Kerr modes with frequency doubling on the complete bipartite graph of 2 + 3 sites

The a are boson annihilation operators, with no limit on the numbers n = a†a. Enclose the lowest eigenvalue E₀ of
  (a) H = 2a₁†a₁ + 2a₂†a₂ + 4a₃†a₃ + 4a₄†a₄ + 4a₅†a₅ + a₁†²a₁² + a₂†²a₂² + a₃†²a₃² + a₄†²a₄² + a₅†²a₅² − (2a₁ + 2a₂ + 12a₃ + 12a₄ + 12a₅ + 2a₃†²a₁ + 2a₄†²a₁ + 2a₅†²a₁ + 2a₃†²a₂ + 2a₄†²a₂ + 2a₅†²a₂ + h.c.)
  (b) H = −8a₁†a₁ − 8a₂†a₂ − 4a₃†a₃ − 4a₄†a₄ − 4a₅†a₅ + 3a₁†²a₁² + 3a₂†²a₂² + 3a₃†²a₃² + 3a₄†²a₄² + 3a₅†²a₅² − (6a₁ + 6a₂ + 4a₃ + 4a₄ + 4a₅ + 2a₃†²a₁ + 2a₄†²a₁ + 2a₅†²a₁ + 2a₃†²a₂ + 2a₄†²a₂ + 2a₅†²a₂ + h.c.)
  (c) H = −8a₁†a₁ − 8a₂†a₂ − 2a₃†a₃ − 2a₄†a₄ − 2a₅†a₅ + a₁†²a₁² + a₂†²a₂² + 2a₃†²a₃² + 2a₄†²a₄² + 2a₅†²a₅² − (2a₁ + 2a₂ + 12a₃ + 12a₄ + 12a₅ + 3a₃†²a₁ + 3a₄†²a₁ + 3a₅†²a₁ + 3a₃†²a₂ + 3a₄†²a₂ + 3a₅†²a₂ + h.c.)

(a) With |A|² = A†A, put each term that changes the n's into a square:
  (1/2)|4a₁ − a₃²|² = 8a₁†a₁ + (1/2)a₃†²a₃² − (2a₃†²a₁ + h.c.)
  (1/2)|4a₁ − a₄²|² = 8a₁†a₁ + (1/2)a₄†²a₄² − (2a₄†²a₁ + h.c.)
  (1/2)|4a₁ − a₅²|² = 8a₁†a₁ + (1/2)a₅†²a₅² − (2a₅†²a₁ + h.c.)
  (1/2)|4a₂ − a₃²|² = 8a₂†a₂ + (1/2)a₃†²a₃² − (2a₃†²a₂ + h.c.)
  (1/2)|4a₂ − a₄²|² = 8a₂†a₂ + (1/2)a₄†²a₄² − (2a₄†²a₂ + h.c.)
  (1/2)|4a₂ − a₅²|² = 8a₂†a₂ + (1/2)a₅†²a₅² − (2a₅†²a₂ + h.c.)
  (2/3)|−3 + a₁|² = 6 + (2/3)a₁†a₁ − (2a₁ + h.c.)
  (2/3)|−3 + a₂|² = 6 + (2/3)a₂†a₂ − (2a₂ + h.c.)
  4|−3 + a₃|² = 36 + 4a₃†a₃ − (12a₃ + h.c.)
  4|−3 + a₄|² = 36 + 4a₄†a₄ − (12a₄ + h.c.)
  4|−3 + a₅|² = 36 + 4a₅†a₅ − (12a₅ + h.c.)
Since a†²a² = n(n − 1), what is left is −120 and a function of each whole number n:
  n₁(n₁ − 1) − (68/3)n₁ ≥ −140, at n₁ = 12
  n₂(n₂ − 1) − (68/3)n₂ ≥ −140, at n₂ = 12
  nothing on site 3
  nothing on site 4
  nothing on site 5
The squares are nonnegative, so adding all this gives E₀ ≥ −400.

For an upper bound, take coherent states with α = (3.4, 3.4, 3.6, 3.6, 3.6), which replace each a and a† by its α. Then ⟨H⟩ = 2·11.56 + 2·11.56 + 4·12.96 + 4·12.96 + 4·12.96 + 133.6336 + 133.6336 + 167.9616 + 167.9616 + 167.9616 − 4·3.4 − 4·3.4 − 24·3.6 − 24·3.6 − 24·3.6 − 4·44.064 − 4·44.064 − 4·44.064 − 4·44.064 − 4·44.064 − 4·44.064 = −371.024.

Hence −400 ≤ E₀ ≤ −371.024, a gap of 7.8% of the trial energy's depth below the vacuum (at 0).

(b) Take
  |2a₁ − a₃²|² = 4a₁†a₁ + a₃†²a₃² − (2a₃†²a₁ + h.c.)
  |2a₁ − a₄²|² = 4a₁†a₁ + a₄†²a₄² − (2a₄†²a₁ + h.c.)
  |2a₁ − a₅²|² = 4a₁†a₁ + a₅†²a₅² − (2a₅†²a₁ + h.c.)
  |2a₂ − a₃²|² = 4a₂†a₂ + a₃†²a₃² − (2a₃†²a₂ + h.c.)
  |2a₂ − a₄²|² = 4a₂†a₂ + a₄†²a₄² − (2a₄†²a₂ + h.c.)
  |2a₂ − a₅²|² = 4a₂†a₂ + a₅†²a₅² − (2a₅†²a₂ + h.c.)
  3|−2 + a₁|² = 12 + 3a₁†a₁ − (6a₁ + h.c.)
  3|−2 + a₂|² = 12 + 3a₂†a₂ − (6a₂ + h.c.)
  2|−2 + a₃|² = 8 + 2a₃†a₃ − (4a₃ + h.c.)
  2|−2 + a₄|² = 8 + 2a₄†a₄ − (4a₄ + h.c.)
  2|−2 + a₅|² = 8 + 2a₅†a₅ − (4a₅ + h.c.)
What is left is −48 and
  3n₁(n₁ − 1) − 23n₁ ≥ −56, at n₁ = 4
  3n₂(n₂ − 1) − 23n₂ ≥ −56, at n₂ = 4
  n₃(n₃ − 1) − 6n₃ ≥ −12, at n₃ = 3
  n₄(n₄ − 1) − 6n₄ ≥ −12, at n₄ = 3
  n₅(n₅ − 1) − 6n₅ ≥ −12, at n₅ = 3
So E₀ ≥ −196.

For an upper bound, take coherent states with α = (2, 2, 2, 2, 2). Then ⟨H⟩ = −8·4 − 8·4 − 4·4 − 4·4 − 4·4 + 3·16 + 3·16 + 3·16 + 3·16 + 3·16 − 12·2 − 12·2 − 8·2 − 8·2 − 8·2 − 4·8 − 4·8 − 4·8 − 4·8 − 4·8 − 4·8 = −160.

Hence −196 ≤ E₀ ≤ −160, a gap of 23% of the trial energy's depth below the vacuum (at 0).

(c) Take
  (3/4)|4a₁ − a₃²|² = 12a₁†a₁ + (3/4)a₃†²a₃² − (3a₃†²a₁ + h.c.)
  (3/4)|4a₁ − a₄²|² = 12a₁†a₁ + (3/4)a₄†²a₄² − (3a₄†²a₁ + h.c.)
  (3/4)|4a₁ − a₅²|² = 12a₁†a₁ + (3/4)a₅†²a₅² − (3a₅†²a₁ + h.c.)
  |3a₂ − a₃²|² = 9a₂†a₂ + a₃†²a₃² − (3a₃†²a₂ + h.c.)
  |3a₂ − a₄²|² = 9a₂†a₂ + a₄†²a₄² − (3a₄†²a₂ + h.c.)
  |3a₂ − a₅²|² = 9a₂†a₂ + a₅†²a₅² − (3a₅†²a₂ + h.c.)
  (2/5)|−5 + a₁|² = 10 + (2/5)a₁†a₁ − (2a₁ + h.c.)
  (1/2)|−4 + a₂|² = 8 + (1/2)a₂†a₂ − (2a₂ + h.c.)
  4|−3 + a₃|² = 36 + 4a₃†a₃ − (12a₃ + h.c.)
  4|−3 + a₄|² = 36 + 4a₄†a₄ − (12a₄ + h.c.)
  4|−3 + a₅|² = 36 + 4a₅†a₅ − (12a₅ + h.c.)
What is left is −126 and
  n₁(n₁ − 1) − (222/5)n₁ ≥ −2576/5, at n₁ = 23
  n₂(n₂ − 1) − (71/2)n₂ ≥ −333, at n₂ = 18
  (1/4)n₃(n₃ − 1) − 6n₃ ≥ −39, at n₃ = 12
  (1/4)n₄(n₄ − 1) − 6n₄ ≥ −39, at n₄ = 12
  (1/4)n₅(n₅ − 1) − 6n₅ ≥ −39, at n₅ = 12
So E₀ ≥ −5456/5 = −1091.2.

For an upper bound, take coherent states with α = (4.5, 4.5, 4, 4, 4). Then ⟨H⟩ = −8·20.25 − 8·20.25 − 2·16 − 2·16 − 2·16 + 410.0625 + 410.0625 + 2·256 + 2·256 + 2·256 − 4·4.5 − 4·4.5 − 24·4 − 24·4 − 24·4 − 6·72 − 6·72 − 6·72 − 6·72 − 6·72 − 6·72 = −979.875.

Hence −1091.2 ≤ E₀ ≤ −979.875, a gap of 11% of the trial energy's depth below the vacuum (at 0).